A hexagon in the magnetic field B = 5

The vertices are (0, 0), (1, 0), (4, 1), (5, 2), (3, 2) and (0, 1). Bound the lowest eigenvalue λ₁ of the continuum (−i∇ − A)², with curl A = B and hard walls.

Bounds, including that on |A|, are rounded outwards (lower ones down, upper ones up). Percentages come from the printed bounds.

The flux is 5×5.5/2π = 4.38 quanta. Take A = B(0.2x − 0.8y + 0.4, 0.2x − 0.2y − 0.2).

corner | A/B | squared
(0, 0) | (0.4, −0.2) | 0.2
(1, 0) | (0.6, 0) | 0.36
(4, 1) | (0.4, 0.4) | 0.32
(5, 2) | (−0.2, 0.4) | 0.2
(3, 2) | (−0.6, 0) | 0.36
(0, 1) | (−0.4, −0.4) | 0.32

So |A| ≤ 0.6B, and by the triangle inequality no √λₙ moves faster than 0.6 per unit of B. If the bound so carried for level n exceeds Ritz value n − 1, Lehmann–Goerisch restores tight lower bounds below n. Each step thus spends at least one level. At B = 0, where Lehmann–Goerisch starts the chain from Liu's bound on a higher level, 6.7875 ≤ λ₁ ≤ 6.7877. Each row carries one bound to the next field, checks it against the Ritz value below it, and encloses λ₁ there.

at the old B | new B | carried bound | Ritz | λ₁
λ₁₈ ≥ 56.26 | 0.05 | (√56.26 − 0.03)² ≥ 55.81 | λ₁₇ ≤ 54.23 | 6.787 to 6.788
λ₁₇ ≥ 53.83 | 0.1 | (√53.83 − 0.03)² ≥ 53.39 | λ₁₆ ≤ 52.02 | 6.788 to 6.789
λ₁₆ ≥ 51.61 | 0.5 | (√51.61 − 0.24)² ≥ 48.21 | λ₁₅ ≤ 47.31 | 6.799 to 6.800
λ₁₅ ≥ 47.03 | 0.75 | (√47.03 − 0.15)² ≥ 44.99 | λ₁₄ ≤ 44.14 | 6.813 to 6.815
λ₁₄ ≥ 43.88 | 1 | (√43.88 − 0.15)² ≥ 41.91 | λ₁₃ ≤ 41.40 | 6.834 to 6.835
λ₁₃ ≥ 41.18 | 1.5 | (√41.18 − 0.3)² ≥ 37.41 | λ₁₂ ≤ 36.92 | 6.892 to 6.893
λ₁₁ ≥ 35.90 | 2 | (√35.90 − 0.3)² ≥ 32.39 | λ₁₀ ≤ 31.96 | 6.974 to 6.975
λ₁₀ ≥ 31.85 | 2.3 | (√31.85 − 0.18)² ≥ 29.85 | λ₉ ≤ 29.61 | 7.034 to 7.035
λ₉ ≥ 29.51 | 2.4 | (√29.51 − 0.06)² ≥ 28.86 | λ₈ ≤ 28.45 | 7.056 to 7.057
λ₈ ≥ 28.39 | 2.7 | (√28.39 − 0.18)² ≥ 26.50 | λ₇ ≤ 26.30 | 7.126 to 7.127
λ₇ ≥ 26.24 | 3.1 | (√26.24 − 0.24)² ≥ 23.83 | λ₆ ≤ 23.61 | 7.233 to 7.234
λ₆ ≥ 23.53 | 3.95 | (√23.53 − 0.51)² ≥ 18.84 | λ₅ ≤ 18.60 | 7.507 to 7.508
λ₅ ≥ 18.55 | 4.7 | (√18.55 − 0.45)² ≥ 14.87 | λ₄ ≤ 14.67 | 7.799 to 7.800
λ₄ ≥ 14.63 | 5 | (√14.63 − 0.18)² ≥ 13.28 | λ₃ ≤ 11.67 | 7.92865 to 7.92886

After 14 steps with 606 quintic functions (4.0 s), 7.92865 ≤ λ₁ ≤ 7.92886, a width of 0.018% of the magnetic shift, which is about 7.92886 − 6.7875 = 1.14136. Also 9.378 ≤ λ₂ ≤ 9.380 and 11.65 ≤ λ₃ ≤ 11.67. The Landau bound λ₁ ≥ B reaches 63% of λ₁, and the diamagnetic bound, which is the field-free 6.7875, reaches 86%. Uncertified, the field-free state has the position covariance C ≈ [0.4969, 0.14322; 0.14322, 0.09781], so its shift B² det C/tr C ≈ 1.18 in the best linear gauge is 1.03 times the true one.